Bound states of a tree with seven attractive vertices and three leads

The wires are AB, BC, BD, BE, CF, FG, GH, GI, IJ of length 1. Half-infinite leads start at B, D and I. A continuous ψ has the energy ∫ψ′² + Σαψ(vertex)², with α = −2 at B, C, D, F and J; α = −1 at A and E; α = 0 at G, H and I. Count the levels λ = −κ² below the continuum, and bound them.

Bounds on λ and κ are rounded outwards (lower ones down, upper ones up), and for the supersolution κ coth κℓ is rounded down and κ/sinh κℓ up. Percentages and factors come from the printed bounds, and are rounded up.

For given vertex values, named after the vertices, the least energy is approached with ψ linear on the wires and nearly constant on the leads:

2B² − D² + 3G² + H² + 2I² − J² − 2AB − 2BC − 2BD − 2BE − 2CF − 2FG − 2GH − 2GI − 2IJ
= −(D + B)² + (H − G)² − (J + I)² + 3(I − G/3)² + (5/3)(G − 3F/5)² − (3/5)(F + 5C/3)² + (5/3)(C − 3B/5)² + (12/5)(B − 5A/12 − 5E/12)² − (5/12)(A + E)².

With four negative squares, there are exactly four negative levels. Only nine squares appear, so there is also a bounded solution at exactly zero energy.

Cutting every wire at its midpoint lowers all levels, and forcing ψ = 0 at a vertex's neighbours raises the lowest. Either way, each attractive vertex is left at the centre of a star, whose κ solves one equation.

vertex | cut star | pinned star
A, E | κ[tanh(κ/2)] = 1, κ ≤ 1.544 | unbound: Σ1/ℓ = 1 ≥ 1
B | κ[1 + 4 tanh(κ/2)] = 2, κ ≤ 0.796 | unbound: Σ1/ℓ = 4 ≥ 2
C, F | κ[2 tanh(κ/2)] = 2, κ ≤ 1.544 | unbound: Σ1/ℓ = 2 ≥ 2
D | κ[1 + tanh(κ/2)] = 2, κ ≤ 1.279 | κ[1 + coth(κ)] = 2, κ ≥ 0.796
J | κ[tanh(κ/2)] = 2, κ ≤ 2.4 | κ[coth(κ)] = 2, κ ≥ 1.91

So −5.76 ≤ λ₁ ≤ −3.64.

For given vertex values, the least energy plus κ²∫ψ² is a quadratic form. Its matrix Q has the diagonal α + κ×(leads) + Σκ coth κℓ and the off-diagonals −κ/sinh κℓ. At κ = 1.98, (κ coth κℓ, κ/sinh κℓ) is (2.056, 0.558) for ℓ = 1. Rounded down and applied to (1, 1, 1, 1, 1, 1, 1, 1, 2, 20), Q gives

A: 1.056×1 − 0.558×1 = 0.498
B: 8.204×1 − 0.558×(1 + 1 + 1 + 1) = 5.972
C: 2.112×1 − 0.558×(1 + 1) = 0.996
D: 2.036×1 − 0.558×1 = 1.478
E: 1.056×1 − 0.558×1 = 0.498
F: 2.112×1 − 0.558×(1 + 1) = 0.996
G: 6.168×1 − 0.558×(1 + 1 + 2) = 3.936
H: 2.056×1 − 0.558×1 = 1.498
I: 6.092×2 − 0.558×(1 + 20) = 0.466
J: 0.056×20 − 0.558×2 = 0.004

Such a positive vector with no negative row (a supersolution) makes Q positive semidefinite, so λ₁ ≥ −3.9204. In general Q has one negative pivot for each level below −κ². Take the pivots from A to J.

At κ = 1.975 they are 1.05, 7.89, 2.07, 1.99, 1.01, 1.95, 6.00, 2.00, 6.03, 0.00072, and at 1.974 the negative one is J's −0.00024, so −3.9007 ≤ λ₁ ≤ −3.8966.
At κ = 1.282 they are 0.496, 4.07, 0.846, 0.607, 0.276, 0.154, 0.640, 0.568, 1.83, −0.829, and at 1.281 the negative ones are I's −2.5 and J's −0.27, so −1.6436 ≤ λ₂ ≤ −1.6409.
At κ = 1.069 they are 0.355, 2.54, 0.436, −0.020, 9.60, 0.203, 0.659, 0.304, −0.913, 0.114, and at 1.068 the negative ones are D's −0.025, I's −19 and J's −0.61, so −1.1428 ≤ λ₃ ≤ −1.1406.
At κ = 0.714 they are 0.164, −1.77, 0.806, 0.073, −0.159, 0.369, 1.20, 0.459, 1.25, −1.51, and at 0.713 the negative ones are B's −1.8, E's −0.17, H's −3.6 and J's −1.0, so −0.5098 ≤ λ₄ ≤ −0.5083.

Against those upper bounds, κ² of the deepest cut stars overstates the binding energies by at most 48%, 46%, a factor of 2.1 and a factor of 4.7, and the supersolution, with κ set just above the numerical ground state's, overstates the first by at most 0.62%.